Temple's bound with a proved gap for resorcinol in the Hubbard model

The molecule is C₆H₆O₂, with the SMILES Oc1cccc(O)c1. Its eight heavy atoms, numbered in that order, have one π orbital each, and the eight bonds are 1–2–…–7, 2–8 and 6–8. The Hamiltonian is H = −t Σ hᵢⱼ + Σ εᵢnᵢ + U Σ nᵢ↑nᵢ↓, where hᵢⱼ = Σσ (c†ᵢσ cⱼσ + h.c.) hops along a bond. Here t = 1 and U = 0.75, so energies are in units of t. The site energy εᵢ is −2.375 on oxygens 1 and 7, and 0 elsewhere.

With 10 π electrons and total spin 0, this finite lattice model has 1,176 multiplets, with energies E₀ ≤ E₁ ≤ …. We bound E₀ from both sides, using only products of the Hamiltonian with vectors.

Bounds are rounded outwards: lower ones (including Temple's ρ) down, and upper ones (the mean energies) up. Differences and percentages come from the printed numbers.

Temple's inequality says that a state with mean energy m and variance σ² gives E₀ ≥ m − σ²/(ρ − m), provided that m < ρ ≤ E₁. It follows from ⟨(H − E₀)(H − ρ)⟩ ≥ 0. A Ritz value for E₁ is an upper bound, so it can't serve as ρ. But the repulsion is positive, so no level Eⱼ falls as U grows, with the site energies held fixed, and at U = 0 all are known. The Hückel levels are −2.9299, −2.7869, −1.6907, −0.8810, −0.7399, 1.0466, 1.1518 and 2.0800. Listing their occupations from the lowest up, the free singlets begin:

level | occupations | energy
E₀ | 22222 | −18.0568
E₁ | 222211 | −16.2703
E₂ | 2222101 | −16.1651
E₃ | 222121 | −16.1292
E₄ | 2221201 | −16.0240
E₅ | 221221 | −15.3195
E₆ | 22221001 | −15.2369
E₇ | 2212201 | −15.2143
E₈ | 22212001 | −15.0958
E₉ | 222202 | −14.4838
E₁₀ | 2222011 | −14.3786
E₁₁ | 222112 | −14.3427
E₁₂ | 22122001 | −14.2861
E₁₃ | 2222002 | −14.2734
E₁₄–E₁₅ | 2221111 | −14.2375
E₁₆ | 212221 | −14.2233
E₁₇ | 222022 | −14.2016
E₁₈ | 2221102 | −14.1323
E₁₉ | 2122201 | −14.1181
E₂₀ | 2220211 | −14.0964
E₂₁ | 122221 | −14.0803
E₂₂ | 2220202 | −13.9912
E₂₃ | 1222201 | −13.9751
E₂₄ | 221212 | −13.5330

The free E₁ gives ρ = −16.271, but at U = 0.75 the best trial state has m = −15.5378955, which is above it. So start from E₂₄ ≥ −13.533 and raise U in steps, with the start and the steps planned from the numerical low spectrum up to the final U. Eⱼ ≥ x means that at most j levels lie below x, so finding i of them in a window under x leaves at most j − i below the window, there and at all larger U. Residuals verify each value to 10⁻⁴ (0.02 s in all, without the planning).

U | known | eigenvalues found below that | conclusion
0.1 | E₂₄ ≥ −13.533 | −13.6182, −13.6522, −13.7458, −13.7610, −13.7922, −13.8056, −13.8526, −13.8666, −13.9146, −13.9149, −13.9410, −13.9426, −14.0027, −14.0373, −14.1222 | E₉ ≥ −14.123
0.25 | E₉ ≥ −14.123 | −14.2145, −14.3320, −14.3962, −14.4575 | E₅ ≥ −14.458
0.45 | E₅ ≥ −14.458 | −14.4911, −14.5134, −14.5865, −14.7445 | E₁ ≥ −14.745

So ρ = −14.745 is valid at U = 0.75, whereas such a chain from E₅ or E₉ is estimated to end near −15.58 or −15.08. The trial states are Lanczos vectors grown from the free ground singlet, which has Σ⟨nᵢ↑nᵢ↓⟩ = 2×0.926 + 2×0.217 + 2×0.298 + 0.247 + 0.308 = 3.437, and so m ≈ −18.0568 + 0.75×3.437. The tridiagonal matrix begins with −15.48, −9.84, −8.58, −6.03, −4.85 on its diagonal and 0.56, 1.62, 2.74, 3.51 beside it. Lehmann's bound is Temple's for the vector of the same Krylov space that makes it highest. Widths are shares of the 0.0589 that m gains in all.

Lanczos steps | m ≥ E₀ | σ² | ρ − m | Temple | width | Lehmann | width
0 | −15.479 | 0.310 | 0.734 | −15.91 | 732% | −15.91 | 732%
1 | −15.533 | 0.0248 | 0.788 | −15.565 | 54% | −15.563 | 51%
2 | −15.53726 | 0.00441 | 0.79226 | −15.5429 | 9.6% | −15.5419 | 7.9%
3 | −15.537795 | 0.000781 | 0.792795 | −15.53879 | 1.7% | −15.53859 | 1.3%
4 | −15.537879 | 0.000130 | 0.792879 | −15.53805 | 0.29% | −15.53802 | 0.24%
6 | −15.5378955 | 0.000010 | 0.7928955 | −15.537909 | 0.023% | −15.537905 | 0.016%

Taking E₀ ≈ −15.5378955, after no steps the upper bound is off by 0.059 and Temple's by 0.37. The inequality allows the admixed states to sit at ρ, 0.793 above E₀, while their typical excitation energy σ²/(m − E₀) is 0.310/0.059 ≈ 5.3. The numerical E₁ ≈ −13.771 in place of ρ would narrow Temple's last bracket by a factor of 2.23. Temple's last bound is −15.537909, and Lehmann's best gives −15.537905 ≤ E₀ ≤ −15.5378955. This singlet is nondegenerate, with the next at least 0.7928955 higher.